Building a superpotential for a charge screened by a Gaussian cloud, one function at a time

In the continuum in three dimensions, H = −½∇² + V(r) in atomic units, with V(r) = −erfc(0.02r)/r. Bound the lowest level E with ℓ = 2 by factorizing H. Errors are relative to the binding energy.

Bounds are rounded outwards (lower ones down, upper ones up). Errors come from the printed numbers, unless stated otherwise; those marked "under" are worst cases, rounded up.

For ℓ = 2 and any φ(r), let A = d/dr − 3/r + φ. On reduced radial functions H = ½A†A + L, where L = V + ½(φ′ + 6φ/r − φ²), so E ≥ inf L (Barta), as A†A ≥ 0. If the solution of Au = 0 has a finite norm and energy, it gives the upper bound ⟨L⟩. Maximizing inf L is a convex problem. Of 27 candidate terms, each step adds the one that does best and can be rounded and proved in interval arithmetic, with near ties going to the shorter formula. A few of the others, picked by rank, are compared with it, using unrounded and uncertified optima. The tables give each step's bounds, L at a few radii, and the time to round and prove the lower bound. Errors are measured from the middle of the node count's interval.

1. Alone, 1/(50 + r) leaves an error of 8.5%. Using e^(−0.02r) instead would make it 1.2 times as large, and using 1/√r instead would make it 3.8 times as large. With φ = 20/(50 + r), L = −erfc(0.02r)/r + 60/(r(50 + r)) − 210/(50 + r)² ≥ −0.0362, tightest at r ≈ 9.3. Here u = r³ (50 + r)⁻²⁰.
2. Adding r e^(−0.02r) removes 99% of the error. That gain would be 98% as large with r e^(−0.0004r²), 83% with a constant and under 1% with 1/r. With φ = 16.668/(50 + r) + 0.00652r e^(−0.02r), L = 0.02282e^(−0.02r) − 0.0000652r e^(−0.02r) − erfc(0.02r)/r − 0.0000212552r²e^(−0.04r) + 50.004/(r(50 + r)) − 0.10867536r e^(−0.02r)/(50 + r) − 147.245112/(50 + r)² ≥ −0.033397, tightest at r ≈ 11. Here u = r³ (50 + r)^(−16.668) exp(16.3e^(−0.02r) + 0.326r e^(−0.02r)).
3. Adding a constant removes 90% of the error. That gain would be 97% as large with r e^(−0.0025r²), 75% with r e^(−0.05r) and 37% with 1/r. With φ = 9/(50 + r) + 0.00339r e^(−0.02r) + 0.15364, L = 0.46092/r − 0.0118026248 + 0.011865e^(−0.02r) − 0.0005547396r e^(−0.02r) − erfc(0.02r)/r − 0.00000574605r²e^(−0.04r) + 27/(r(50 + r)) − 1.38276/(50 + r) − 0.03051r e^(−0.02r)/(50 + r) − 45/(50 + r)² ≥ −0.0333649, tightest at r ≈ 6.2 and 15.
4. Adding e^(−0.02r) removes 98% of the error. That gain would be 98% as large with r e^(−0.05r). With φ = 2.36/(50 + r) + 0.0018495r e^(−0.02r) + 0.235265 + 0.0508813e^(−0.02r), φ′ = −2.36/(50 + r)² + 0.00003699(50 − r)e^(−0.02r) − 0.001017626e^(−0.02r) and L ≥ −0.033361368, tightest at r ≈ 12.

A validated node count gives −0.0333613117 < E < −0.0333613115.
step | lower | error | upper | error | L(3) | L(6.6) | L(10) | L(15) | L(20) | time
1 | −0.0362 | 8.5% | −0.03311 | 0.75% | −0.0082 | −0.0340 | −0.0361 | −0.0329 | −0.0286 | 10 ms
2 | −0.033397 | 0.11% | −0.03336097 | 0.0010% | −0.033377 | −0.033378 | −0.033396 | −0.033346 | −0.033124 | 30 ms
3 | −0.0333649 | 0.011% | −0.0333613082 | 0.000010% | −0.0333194 | −0.0333647 | −0.0333624 | −0.0333647 | −0.0333484 | 60 ms
4 | −0.033361368 | 0.00017% | −0.03336131160 | under 3×10⁻⁷% | −0.03336002 | −0.033361352 | −0.033361346 | −0.033361333 | −0.033361196 | 0.1 s

Refitting without one term multiplies the final unrounded error by 200 (1/(50 + r)), 9800 (r e^(−0.02r)), 190 (a constant) and 67 (e^(−0.02r)). At step 4 the dual optimum (uncertified), the lowest-energy distribution that these terms can't rule out, puts probabilities 0.3350, 0.6437 and 0.0213 at r ≈ 5.756, 12.54 and 27.32. Its ⟨r⟩ ≈ 10.6 and ⟨V⟩ ≈ −0.0881 compare with the true 10.6 and −0.0882.